Ground state of a quantum tree with five Dirichlet ends

The wires are AB, AD, BC, BE, CF, FG, FH, GJ, HI, HK, JL, AO, CO, GO, HO, JO of length 1. On each, the Hamiltonian is −d²/dx². At an end marked O, ψ = 0. At the vertices A to L, ψ is continuous and its outgoing slopes add up to zero. Bound the lowest level λ₁.

Bounds are rounded outwards (lower ones down, upper ones up), and the tabulated energies are rounded up. Gaps come from the printed bounds.

The total length is 16, and cutting AD, BE, HI, HK or JL would isolate a part from O, so rearrangement onto an interval with one free end gives λ₁ ≥ π²/1024 ≥ 0.00963.

The torsion function w solves −w″ = 1. Its vertex values, named after the vertices, obey Σ(own − neighbour's)/ℓ = Σℓ/2, summed over a vertex's wires, of lengths ℓ:

6A − 2B − 2D = 3
−2A + 6B − 2C − 2E = 3
−2B + 6C − 2F = 3
−2A + 2D = 1
−2B + 2E = 1
−2C + 6F − 2G − 2H = 3
−2F + 6G − 2J = 3
−F + 4H − I − K = 2
−2H + 2I = 1
−2G + 6J − 2L = 3
−2H + 2K = 1
−2J + 2L = 1

So (A, B, C, D, E, F, G, H, I, J, K, L) = (695, 922, 681, 812, 1039, 770, 542, 736, 853, 505, 853, 622)/234.

wire | ℓ | w, with x from the first end | maximum | ∫w | ∫w²
AB | 1 | 695/234 + 172x/117 − x²/2 | 3.940 at B | 46/13 | 12.60
AD | 1 | 695/234 + x − x²/2 | 3.470 at D | 3.303 | 10.93
BC | 1 | 461/117 − 62x/117 − x²/2 | 3.940 at B | 3.509 | 12.40
BE | 1 | 461/117 + x − x²/2 | 4.440 at E | 4.274 | 18.29
CF | 1 | 227/78 + 103x/117 − x²/2 | 3.298 at x = 103/117 | 3.184 | 10.15
FG | 1 | 385/117 − 37x/78 − x²/2 | 3.291 at F | 2.887 | 8.41
FH | 1 | 385/117 + 83x/234 − x²/2 | 3.354 at x = 83/234 | 3.301 | 10.90
GJ | 1 | 271/117 + 40x/117 − x²/2 | 2.375 at x = 40/117 | 2.321 | 5.39
HI | 1 | 368/117 + x − x²/2 | 3.645 at I | 3.479 | 12.12
HK | 1 | 368/117 + x − x²/2 | 3.645 at K | 3.479 | 12.12
JL | 1 | 505/234 + x − x²/2 | 2.658 at L | 2.491 | 6.23
AO | 1 | 695/234 − 289x/117 − x²/2 | 2.970 at A | 1.568 | 3.20
CO | 1 | 227/78 − 94x/39 − x²/2 | 2.910 at C | 20/13 | 3.07
GO | 1 | 271/117 − 425x/234 − x²/2 | 2.316 at G | 1.241 | 1.99
HO | 1 | 368/117 − 619x/234 − x²/2 | 3.145 at H | 1.656 | 3.57
JO | 1 | 505/234 − 194x/117 − x²/2 | 2.158 at J | 1.162 | 1.74

For a positive function, the least value of −w″/w is a lower bound (Barta), so λ₁ ≥ 1/max w ≥ 0.2252. As a trial state, w gives λ₁ ≤ ∫w/∫w² ≈ 42.93/133.1, at most 0.3226.

Grounding one more vertex (ψ = 0 there) gives a lowest level of at most λ₂. The new torsion function peaks at 59/17 for A, 3.274 for B, 62/21 for C, 3.559 for D, 3.446 for E, 7/2 for F, 4.121 for G, 153/38 for H, 4.251 for I, 4.322 for J, 4.251 for K and 4.384 for L. With C grounded it has A = 2, B = 2, D = 5/2, E = 5/2, F = 40/21, G = 37/21, H = 103/42, I = 62/21, J = 79/42, K = 62/21, L = 50/21 and peaks at I and at K, so Barta gives λ₂ ≥ 0.338.

With more digits, the energy of w is 42.9316/133.118 ≈ 0.322508, and its variance is 16/133.118 − 0.322508² ≈ 0.016183. Temple's bound is 0.322508 − 0.016183/(0.338 − 0.322508), which leaves nothing. Each further step solves −v″ = w and replaces w by v. The table gives its energy and variance, and Temple's bound both with λ₂ ≥ 0.338 and with λ₂ ≥ 0.456, which an exact count of levels proves.

step | upper | variance | lower, with 0.338 | with 0.456 | smaller gap/upper | time so far
1 | 0.3226 | 0.016183 | no bound | 0.2012 | 38% | <1 ms
2 | 0.3141 | 0.000769 | 0.2819 | 0.3086 | 1.8% | 2 ms
3 | 0.312104 | 0.000217 | 0.3037 | 0.3105 | 0.51% | 4 ms
4 | 0.311459 | 7.562×10⁻⁵ | 0.30860 | 0.31093 | 0.17% | 7 ms

With the bound on λ₂ at 1.46 times the last energy, this converges slowly. On a wire of length ℓ, a solution of energy k² is fixed by its end values, which allows an exact count. The number of levels below k² is Σ⌊kℓ/π⌋ plus the number of negative Gaussian pivots of the vertex matrix with diagonal Σ cot kℓ and off-diagonals −1/sin kℓ.

Here every kℓ is below π, so only the pivots count.

k | pivots, A to L | count
0.5576 | 4.81, 4.07, 3.93, 0.695, 0.274, 2.87, 3.56, 4.73, 0.849, 3.63, 0.110, 0.013 | 0
0.5577 | 4.81, 4.07, 3.93, 0.695, 0.273, 2.86, 3.56, 4.73, 0.848, 3.63, 0.108, −0.0013 | 1

The count alone gives 0.31091 ≤ λ₁ ≤ 0.31103. The iteration's best lower bound is sharper, so in all 0.31093 ≤ λ₁ ≤ 0.31103.